Choosing moments to bound the energy of a 2×8 ladder in the Hubbard model

The 16 sites have one orbital each, and the 22 bonds are 1–2–…–8, 9–10–…–16, 1–9, 2–10, 3–11, 4–12, 5–13, 6–14, 7–15 and 8–16. The Hamiltonian is H = −t Σ hᵢⱼ + U Σ nᵢ↑nᵢ↓, where hᵢⱼ = Σσ (c†ᵢσ cⱼσ + h.c.) hops along a bond. Here t = 1 and U = 2, so energies are in units of t.

E₀ is the lowest energy of this finite lattice model with 10 electrons. Which of nine families of constraints raise a lower bound on it most cheaply?

Bounds are rounded outwards (lower ones down, upper ones up), and in the table of candidates, shares between 1.5% and 2% are rounded down. Unless stated otherwise, gaps and percentages come from the printed numbers.

The one-electron levels are ±2.8794, ±2.5321, ±2, ±1.3473, ±0.8794, ±0.6527, ±0.5321 and 0 (twice), so 10 free electrons close a shell below a gap of 0.2267, at a total of −19.28. With the interaction, the best determinant found, which breaks spin symmetry with |n↑ − n↓| up to 0.24, gives E₀ ≤ −16.155, and a matrix-product state of bond dimension 200 gives E₀ ≤ −16.768. Their difference, 0.613, serves as the correlation energy.

A ground state makes the matrix ⟨A†B⟩ positive semidefinite for A, B in any list of operators, and has ⟨A†(Σnᵢ − 10)⟩ = 0, so the least ⟨H⟩ under these conditions is a lower bound. The first list has 1, cᵢσ, nᵢ, nᵢ↑nᵢ↓, cᵢ↑cᵢ↓, the spins Sᵢ and their adjoints. Averaging over spin rotations and the four permutations of the sites that preserve H leaves 248 unknown moments, and the bound is −19.277, which up to rounding is no better than dropping the interaction. No state has the optimal moments found. They make site 4 empty, single and double with probabilities p₀ = 0.285, p₁ = 0.715 and p₂ = 0.000, for which Cauchy–Schwarz limits √(⟨h₃₄⟩² + ⟨h₄₅⟩² + ⟨h₄,₁₂⟩²) to √(8p₁)(√p₀ + √p₂) = 1.28, yet they have √(1.137² + 0.960² + 0.569²) = 1.59.

At site 2 the equations of motion are
  [c₂↑, H] = −c₁↑ − c₃↑ − c₁₀↑ + 2n₂↓c₂↑,
  [n₂↓c₂↑, H] = 2n₂↓c₂↑ − (n₂↓c₁↑ − S⁻₂c₁↓ + c†₁↓c₂↑c₂↓) − (n₂↓c₃↑ − S⁻₂c₃↓ + c†₃↓c₂↑c₂↓) − (n₂↓c₁₀↑ − S⁻₂c₁₀↓ + c†₁₀↓c₂↑c₂↓).
They suggest some of these nine candidates, each taken together with adjoints, spin-rotated images and i ↔ j:
- Hubbard operators: nᵢ↓cᵢ↑ on the 16 sites
- bond hops: c†ᵢσ cⱼσ′ on the 22 bonds
- spin-dressed electrons: Sᶻᵢcⱼ↑ + S⁻ᵢcⱼ↓ on the 22 bonds
- charge-dressed electrons: nᵢcⱼ↑ on the 22 bonds
- pair-dressed holes: c†ⱼ↓cᵢ↑cᵢ↓ on the 22 bonds
- spin-3/2 operators: S⁺ᵢcⱼ↓ on the 22 bonds
- assisted hops: Σσ (nᵢ,−σ − ½)c†ᵢσ cⱼσ on the 22 bonds
- distant spin dressings: Sᶻᵢcₖ↑ + S⁻ᵢcₖ↓ on the 26 pairs i, k two bonds apart
- two-site density matrices: ρ ⪰ 0 on the 22 bonds

Each round tries every candidate left. The table gives the share of the remaining gap that it closes, and in brackets the moments that it adds. Of those that close at least 2% and a third of the round's largest share, the best per added moment is kept. A row ends when its family is kept, and too large means over 3500 moments. Nothing tried in round 5 reaches 2%, so we stop there. Figures for sets whose bounds aren't printed use unrounded values.

candidate | round 1 | round 2 | round 3 | round 4 | round 5
Hubbard operators | 65% (96)
bond hops | 21% (512) | 0% (501) | 0.5% (471) | 1.9% (434) | too large
spin-dressed electrons | 0% (408) | 49% (543)
charge-dressed electrons | 0% (404) | 19% (539) | 16% (924) | 11% (1347)
pair-dressed holes | 33% (390) | 8% (533) | 3% (918) | 3% (1344) | too large
spin-3/2 operators | 0% (291) | 0% (275) | 1% (197) | 0.2% (159) | too large
assisted hops | 12% (844) | 3% (818) | 1% (818) | 0.5% (818) | too large
distant spin dressings | 0% (530) | 33% (674) | 35% (1149)
two-site density matrices | 10% (19) | 1.8% (0) | 1% (0) | 0.3% (0) | 0.1% (0)

round | added | moments | largest block | seconds for the kept set | E₀ ≥ | gap/correlation energy
1 | Hubbard operators | 344 | 8 | 0.1 | −17.642 | 143%
2 | spin-dressed electrons | 887 | 19 | 0.9 | −17.217 | 73%
3 | distant spin dressings | 2036 | 32 | 5.1 | −17.059 | 47%
4 | charge-dressed electrons | 3383 | 43 | 25 | −17.028 | 42%

The spin-dressed electrons work together with the Hubbard operators: they raise the bound by under 0.001 in round 1, but by 0.425 in round 2. Once the Hubbard operators are in, the gain from pair-dressed holes falls from 0.821 to 0.069. Leaving one family out of the final set multiplies its gap by 7.8 (Hubbard operators), 1.64 (spin-dressed electrons), 1.46 (distant spin dressings) and 1.12 (charge-dressed electrons).

Here are some uncertified moments of the optima found, beside the symmetry-averaged trial state's. Spin correlations are left out where the energy needn't fix them yet.

moment | round 1 | round 2 | round 4 | trial state
⟨n₁⟩ | 0.598 | 0.596 | 0.584 | 0.563
⟨n₂⟩ | 0.604 | 0.594 | 0.588 | 0.591
⟨n₃⟩ | 0.655 | 0.658 | 0.664 | 0.668
⟨n₄⟩ | 0.643 | 0.652 | 0.664 | 0.678
⟨n₁↑n₁↓⟩ | 0.025 | 0.037 | 0.038 | 0.044
⟨n₂↑n₂↓⟩ | 0.034 | 0.044 | 0.049 | 0.056
⟨n₃↑n₃↓⟩ | 0.027 | 0.049 | 0.056 | 0.068
⟨n₄↑n₄↓⟩ | 0.035 | 0.052 | 0.060 | 0.075
⟨h₁₂⟩ | 0.903 | 0.897 | 0.894 | 0.946
⟨h₁₉⟩ | 1.036 | 1.034 | 1.017 | 0.969
⟨h₂₃⟩ | 0.767 | 0.726 | 0.743 | 0.732
⟨h₂,₁₀⟩ | 0.789 | 0.834 | 0.808 | 0.770
⟨h₃₄⟩ | 0.878 | 0.916 | 0.944 | 1.058
⟨h₃,₁₁⟩ | 0.793 | 0.811 | 0.768 | 0.668
⟨h₄₅⟩ | 0.815 | 0.826 | 0.877 | 0.889
⟨S₁·S₂⟩ | – | −0.099 | −0.095 | −0.103
⟨S₁·S₉⟩ | – | −0.127 | −0.115 | −0.108
⟨S₂·S₃⟩ | – | −0.043 | −0.053 | −0.057
⟨S₂·S₁₀⟩ | – | −0.084 | −0.074 | −0.063
⟨S₃·S₄⟩ | – | −0.115 | −0.125 | −0.150
⟨S₃·S₁₁⟩ | – | −0.095 | −0.085 | −0.054

With the multipliers checked in interval arithmetic, the families kept give −17.028 ≤ E₀ ≤ −16.768. For other values of U, here is the bracket with the first list and Hubbard operators, and the share of it that one more family closes.

U | −8 | −2 | 1 | 4 | 8 | 16
E₀ ≤ | −45.437 | −23.318 | −17.867 | −15.228 | −13.636 | −12.467
E₀ ≥ | −47.099 | −24.249 | −18.233 | −16.925 | −16.222 | −15.674
bond hops | 0% | 0% | 0% | 0% | 0.1% | 0.3%
spin-dressed electrons | 18% | 21% | 48% | 50% | 51% | 50%
charge-dressed electrons | 38% | 25% | 23% | 17% | 18% | 20%
pair-dressed holes | 12% | 8% | 10% | 5% | 3% | 1%
spin-3/2 operators | 0% | 0% | 0% | 0% | 0% | 0%
assisted hops | 0% | 0% | 1% | 9% | 19% | 31%
distant spin dressings | 7% | 22% | 40% | 25% | 16% | 10%
two-site density matrices | 2% | 3% | 1% | 2% | 2% | 3%